One qubit and two modes with transverse and quadrature coupling

With Pauli matrices X, Y, Z and untruncated oscillators a and b, in units of a's quantum,
H = 1.5Z + a†a + 0.5b†b + 0.8X(a + a†) + [0.8iYb† + h.c.].
Bound the ground energy E from below, by sums of squares and by constraints on the ground state's moments.

Bounds are rounded outwards (lower ones down, upper ones up). Gaps and percentages come from the printed numbers, unless stated otherwise.

H is real and commutes with Z(−1)^(a†a + b†b). A Ritz state with up to 16 quanta gives E ≤ −1.954219, which is S ≈ 0.454 below the uncoupled level at −1.500. Dropping the squares A†A with A = 0.8X + a and 0.5A†A with A = 1.6iY + b leaves −1.92 + 1.5Z, so E ≥ −3.4200, a gap of 3.2 S.

Any other squares A†A may be dropped too, if what remains acts on the qubit alone. Letting A combine a, a†, b, b† and qubit operators of the same symmetry gives −2.2184, closing 82% of that gap. Further terms in A, the best pair first:
Zb and Zb†: −2.0021, 97% closed (in their place, the pair with Za would reach about −2.0403).
Za and Za†: −1.9907, 98% closed.

Pruned and rounded, such a certificate is H = R + Σ Qᵢⱼvᵢ†vⱼ, with Q positive semidefinite and given by its lower triangle:
v = (X, iY, a, a†, Zb, Zb†),
Q = [1.39; −0.75, 0.45; 0.47, −0.19, 0.89; 0.33, −0.19, 0, 0.11; 0.49, −0.21, 0.08, 0.13, 0.34; −0.31, 0.21, −0.13, −0.08, 0, 0.16].
Expanding reproduces H's terms with oscillators, here up to adjoints:
Xa: 0.47 + 0.33 = 0.8
iYb: −0.49 − 0.31 = −0.8
a†a: 0.89 + 0.11 = 1
b†b: 0.34 + 0.16 = 0.5
iYa: 0.19 − 0.19 = 0
Xb: −0.21 + 0.21 = 0
Zab: −0.13 + 0.13 = 0
Zb†a: 0.08 − 0.08 = 0
What remains is R = −2.11, so E ≥ −2.11. This short version closes 89% of the first gap.

Allowing every A that is linear in the oscillators is the same as minimizing ⟨H⟩ over moments of degree 2 with all ⟨A†A⟩ ≥ 0, and gives −1.9907. An eigenstate also has ⟨[H, O]⟩ = 0, which that optimum violates. Of the most violated cases, these four gain most, with shares from unrounded bounds:
[H, iYb] = 0.8 + 3Xb − 0.5iYb − 1.6(Zab + Za†b) has the mean −0.13. Imposed alone, it closes 27% of what is left.
[H, Xb] = 0.8Z − 0.5Xb + 3iYb − 1.6(Zb² − Zb†b) has the mean −0.14. Imposed alone, it closes 1.8% of what is left.
[H, Xa] = −0.8 − Xa + 3iYa − 1.6(Zab − Zb†a) has the mean 0.033. Imposed alone, it closes under 1% of what is left.
[H, iYa] = −0.8Z + 3Xa − iYa − 1.6(Za² + Za†a) has the mean −0.014. Imposed alone, it closes under 1% of what is left.
A ground state has ⟨O†[H, O]⟩ ≥ 0 as well, since O cannot lower its energy. The cases that limit the fourth moments are
O = a²: ⟨1.6Xa†²a + 2a†²a²⟩ ≤ 0.
O = ab: ⟨0.8iYa†b†a + 0.8Xa†b†b + 1.5a†b†ab⟩ ≤ 0.
O = b²: ⟨1.6iYb†²b + b†²b²⟩ ≤ 0.

In the table O runs over the products whose commutator fits the degree, and ⟨Oᵢ†[H, Oⱼ]⟩ is a positive matrix.
constraints | moments | lower bound | gap/S | time
degree 2: squares | 17 | −1.9907 | 0.080 | 10 ms
and [H, O] | 17 | −1.9571 | 0.0063 | 10 ms
and O†[H, O] | 17 | −1.9571 | 0.0063 | 20 ms
degree 4: squares alone | 75 | −1.9907 | 0.080 | 50 ms
and O†[H, O] for O = a², ab, b² | 75 | −1.9592 | 0.011 | 30 ms
and [H, O] | 75 | −1.95465 | 9.5e-4 | 40 ms
and O†[H, O] | 75 | −1.954307 | 1.9e-4 | 70 ms
Squares of degree 4 alone gain nothing, as their quartic terms cannot cancel. The solver's residuals are bounded with the ground state's ‖aᵏψ‖ ≤ 0.8ᵏ and ‖bᵏψ‖ ≤ 1.6ᵏ, which follow from taking those powers for O. Maximizing ⟨H⟩ under the last row's constraints gives E ≤ −1.939 with no trial state.

With ⟨H⟩ held below the Ritz bound, the sixth row encloses these moments of the equal mixture of ground states:
moment | first row's optimum (uncertified) | proved
⟨Z⟩ | −0.647 | [−0.71, −0.68]
⟨Xa⟩ | −0.196 | [−0.202, −0.195]
⟨iYb⟩ | 0.794 | [0.59, 0.66]
⟨a²⟩ | 0.157 | [0.156, 0.162]
⟨a†a⟩ | 0.058 | [0.053, 0.058]
⟨b†b⟩ | 1.013 | [0.66, 0.78]